Band bottom of an orthorhombic array of quantum dots with space group Pnma

A particle in the infinite continuum has H = −∇²/(4π²) + V. The cell is spanned by perpendicular vectors of lengths 1, 0.8 and 1.25. With centres in fractional coordinates, V = −0.5 in balls of radius 0.15 centred at (0.2, 1/4, 0.85), (0.3, 3/4, 0.35), (0.7, 1/4, 0.65) and (0.8, 3/4, 0.15); and V = 0 elsewhere. Bound its least energy E₀.

Bounds are rounded outwards (lower ones down, upper ones up), and each term in a sum's upper bound is rounded up. Percentage widths come from the printed numbers.

The balls fill f = 4×(4π/3)×0.15³ ≈ 0.05654867 of the cell. So ⟨V⟩ ≈ −0.0282743, its variance is σ² ≈ 0.0133377, and −0.5 ≤ E₀ ≤ −0.02827. Wave vectors are listed in the reciprocal basis, so exp(2πi G·r) is periodic for integers G = (h, j, l), and |G|² = h² + 1.5625j² + 0.64l². The ground state is periodic, and every wave but the constant has kinetic energy t = |G|² ≥ 0.64. Temple's bound is ⟨V⟩ − σ²/(0.64 − 0.5 − ⟨V⟩) ≥ −0.1076. Capping all those t at 0.64 lowers H to 0.64 + V minus 0.64 times the projector on the constant. So E is a lower bound if 0.64 + V − E is positive, with harmonic mean at least 0.64. At E = −0.08165 that mean is 1/(0.05654867/0.22165 + 0.94345133/0.72165) ≈ 0.640009.

The Fourier coefficients are V(G) = V f F S, where F = 3(sin x − x cos x)/x³ at x = 2π|G| × radius, and S is the mean of exp(−2πi G·r) over the centres. Let w sum |V(G)|² over a set of equivalent G, so that by Parseval the w total σ². Among the first shells, it vanishes for (0, 0, 1), (1, 0, 0), (0, 1, 0) and (1, 1, 0). Off the constant, H ≥ t − 0.5, so by the Schur complement any E below 0.14 with Σ w/(t − 0.5 − E) ≤ ⟨V⟩ − E is a lower bound. Try E = −0.03305, with F and w calculated from unrounded values:

G | count | t | x | F | S | w | w/(t − 0.46695) ≤
(1, 0, 1) | 4 | 1.64 | 1.21 | 0.862 | 0.182 | 7.83×10⁻⁵ | 0.000067
(0, 1, 1) | 4 | 2.2025 | 1.40 | 0.818 | 0.809 | 0.001399 | 0.000807
(0, 0, 2) | 2 | 2.56 | 1.51 | 0.790 | −0.309 | 9.54×10⁻⁵ | 0.000046
(1, 1, 1) | 8 | 3.2025 | 1.69 | 0.743 | −0.559 | 0.001103 | 0.000404

The remaining 0.010662, or 80% of σ², has t ≥ 3.56 and adds at most 0.003448. The total, 0.004772, is under ⟨V⟩ − E ≥ 0.004775, so E₀ ≥ −0.03305, which beats −0.08165.

In real space, cut out a ball of radius 0.279 around each dot, with a free (Neumann) wall, which can only lower the energy. These don't overlap, and H ≥ 0 between them. At E = −0.08163 the radial solution sin(qr)/r has q ≈ 4.064, no node, and u′/u ≈ −0.8470 at r = 0.15. The outer solution, with decay rate 1.7952 and no slope at the wall, has the lower value −0.8473 there. Joined, they make a positive u with Hu ≥ Eu, so E₀ ≥ −0.08163, which is no better than −0.03305.

Now keep all waves below t = Λ, and write [g] for a function's matrix in them. Schur's bound subtracts ([V²] − [V]²)/(Λ − 0.5 − E) from [V]. Capping the kinetic energy at Λ replaces [V] by [1/(Λ + V − E)]⁻¹ − Λ + E, since a positive g is at least [1/g]⁻¹. Either way, E is a lower bound if t plus that matrix has no eigenvalue below E.

waves | Λ | Ritz (upper) | Schur | capped | width/(⟨V⟩ − E₀) | time
1 | 0.640 | −0.028 | −0.088 | −0.082 | 2135% | 2 ms
15 | 2.56 | −0.0289 | −0.0350 | −0.0348 | 233% | 3 ms
51 | 5.56 | −0.0300 | −0.0319 | −0.0319 | 75% | 5 ms
143 | 10.9 | −0.03067 | −0.03114 | −0.03113 | 18% | 21 ms
413 | 21.0 | −0.03078 | −0.03095 | −0.03095 | 6.7% | 0.2 s
987 | 38.6 | −0.030803 | −0.030877 | −0.030876 | 2.9% | 2.3 s

So −0.030876 ≤ E₀ ≤ −0.030803. The table's percentages take ⟨V⟩ − E₀ as 0.0025287. From 143 waves on, the width falls about as Λ^−1.5. The Ritz state has kinetic energy 0.0027, and 6.7% of its weight in the balls, which fill 5.7%.

Second-order perturbation theory has Σw/t ≈ 0.000048 + 0.000635 + 0.000037 + 0.000344, plus at most 0.002995. Its energy, in [−0.03234, −0.02933], isn't placed on either side of E₀ by these bounds.

At other strengths:

V scaled by | ⟨V⟩ | capped, one wave | E₀ from 413 waves
−1 | 0.02827 | 0.01610 | [0.02600, 0.02613]
0.25 | −0.00707 | −0.00864 | [−0.007226, −0.007216]
1 | −0.02827 | −0.08165 | [−0.03095, −0.03078]
4 | −0.11310 | −1.41129 | [−0.1701, −0.1661]